Glauber dynamics of the three-state Potts model on the Lieb lattice

Every site of the Lieb lattice (each corner site has 4 neighbours; each edge site has 2 neighbours) has a colour a, b or c. A configuration's weight has a factor 2/5 per bond with equal colours and 1/2 per a. At rate 1 each site is redrawn given the rest. Bound the generator's least nonzero decay rate Δ, for all large periodic systems whose sides are multiples of 6 cells.

All bounds and ranges are rounded outwards (lower limits down, upper ones up). The percentage width comes from the printed bounds.

Dobrushin's bound. A one-site difference between two coupled copies heals at rate 1. It spreads to a neighbour no faster than its influence, the total variation by which it changes that neighbour's law. So Δ ≥ 1 − Σ influence. Throughout, outside neighbours are treated as independent, even if shared or adjacent, which only adds cases. A site's law, as one neighbour (the partner) changes, with one row for each value of its odds, up to symmetry:
other neighbours | odds a:b:c without the partner | odds if the partner is a, b, c | influence (decimals rounded up)
corner site:
aaa | 4:125:125 | 8:625:625, 4:50:125, 4:125:50 | 75/179
aab | 2:10:25 | 4:50:125, 2:4:25, 1:5:5 | 120/341
abc | 1:2:2 | 1:5:5, 5:4:10, 5:10:4 | 6/19
abb | 5:4:25 | 2:4:25, 25:8:125, 5:4:10 | 165/589
bbc | 25:8:20 | 5:4:10, 125:16:100, 25:8:8 | 270/779
bbb | 125:16:250 | 25:8:125, 625:32:1250, 125:16:100 | 0.3763
edge site:
a | 1:5:5 | 2:25:25, 1:2:5, 1:5:2 | 3/8
b | 5:4:10 | 1:2:5, 25:8:50, 5:4:4 | 33/104
Here weighting corner and edge sites 4:3 multiplies each term by the neighbour's weight over the site's, and 1 − max(3·3/8, (8/3)·75/179) is −1/8, so it fails.

Pairs. Minus the generator is a sum H of projectors hₓ = 1 − (conditional average over site x), which commute unless adjacent, so H² ≥ H + Σ{h,h′} over bonds. Also {h,h′} ≥ −c(th + h′/t) for any t > 0, with c the two sites' maximal correlation given the rest. The largest distinct values:
their odds without each other | joint weights | c²
4:125:125, 1:5:5 | [[8,100,100], [625,1250,3125], [625,3125,1250]] | 0.1571
4:125:125, 5:4:10 | [[8,16,40], [625,200,1250], [625,500,500]] | 0.1063
2:10:25, 1:5:5 | [[4,50,50], [50,100,250], [125,625,250]] | 0.1273
1:2:2, 1:5:5 | [[2,25,25], [10,20,50], [10,50,20]] | 9/76
125:16:250, 5:4:10 | [[625,1250,3125], [200,64,400], [3125,2500,2500]] | 0.1096
25:8:20, 5:4:10 | [[125,250,625], [100,32,200], [250,200,200]] | 0.09754
So c ≤ 0.3964. Then weighting corner and edge sites 7:5 multiplies each term by the neighbour's weight over the site's, and 1 − max((20/7)·0.3964, (14/5)·0.3964) is about −0.13, so it fails.

The coefficient of h may depend on the other sites, which h leaves alone. An exact check shows {h,h′} + ah + a′h′ ≥ 0 with these a, listed by the site's odds without its partner, for partner a, b, c:
corner site: 4:125:125 → 0.227, 0.324, 0.324; 2:10:25 → 0.195, 0.124, 0.377; 2:25:10 → 0.195, 0.377, 0.124; 5:4:25 → 0.33, 0.19, 0.133; 1:2:2 → 0.077, 0.27, 0.27; 5:25:4 → 0.33, 0.133, 0.19; 125:16:250 → 0.338, 0.227, 0.235; 25:8:20 → 0.236, 0.224, 0.227; 25:20:8 → 0.236, 0.227, 0.224; 125:250:16 → 0.338, 0.235, 0.227
edge site: 1:5:5 → 0.453, 0.511, 0.511; 5:4:10 → 0.396, 0.453, 0.453; 5:10:4 → 0.396, 0.453, 0.453
Over its bonds, a site's a add up, for example, to 0.377 + 0.377 + 2·0.077 = 0.908 amid aabc (corner); 0.133 + 2·0.27 + 0.236 = 0.909 amid abbc (corner); 2·0.27 + 0.133 + 0.236 = 0.909 amid abcc (corner); 2·0.227 + 2·0.227 = 0.908 amid bbcc (corner); 0.511 + 0.396 = 0.907 amid ab (edge); 0.511 + 0.396 = 0.907 amid ac (edge); 0.453 + 0.453 = 0.906 amid bc (edge). The largest possible sum is 0.909, so Δ ≥ 0.091.

Clusters. A semidefinite program shares the products in H² among the bonds and the connected sets of k sites, so that each set's Σb{h,h′} + Σah is ≥ 0 for every boundary. Then Δ ≥ 1 − Σa, summed over the sets that contain a site.
k | shapes | boundary cases | Δ ≥ (each a constant) | Δ ≥ (each a depends on the neighbours) | unknowns in the latter | seconds
2 | 1 | 30 | fails (≈ −0.12) | 0.0942 | 39 | 0.06
3 | 2 | 121 | 0.0753 | 0.223 | 124 | 2
Without the positive products of non-neighbours, k = 3 gives 0.207.

Upper bound. Δ ≤ ⟨H²⟩/⟨H⟩ for any test function. Take Σεₓuₓ, with u = 0, 1, −1 on a, b, c and ε alternating in sign, of size 3:2 on corner and edge sites. With dₓ = hₓuₓ, the ratio is 1 + 2Σ_bonds Re(ε*ε′)⟨dd′⟩/Σ_sites |ε|²⟨d²⟩. Each average lies between its extremes over all boundary conditions of a surrounding patch:
patch | ⟨d²⟩ corner | ⟨d²⟩ edge | ⟨dd′⟩ | Δ ≤
6 sites (0.03 s) | 0.421 to 0.537 | 0.575 to 0.717 | 0.108 to 0.162 | 0.510
10 sites (0.05 s) | 0.465 to 0.525 | 0.625 to 0.684 | 0.123 to 0.155 | 0.422
12 sites (0.2 s) | 0.468 to 0.519 | 0.63 to 0.675 | 0.131 to 0.152 | 0.376
Per cell, the last is 1 + (−48·0.131)/(9·0.519 + 8·0.675). So 0.223 ≤ Δ ≤ 0.376, a width of 41% of the upper bound.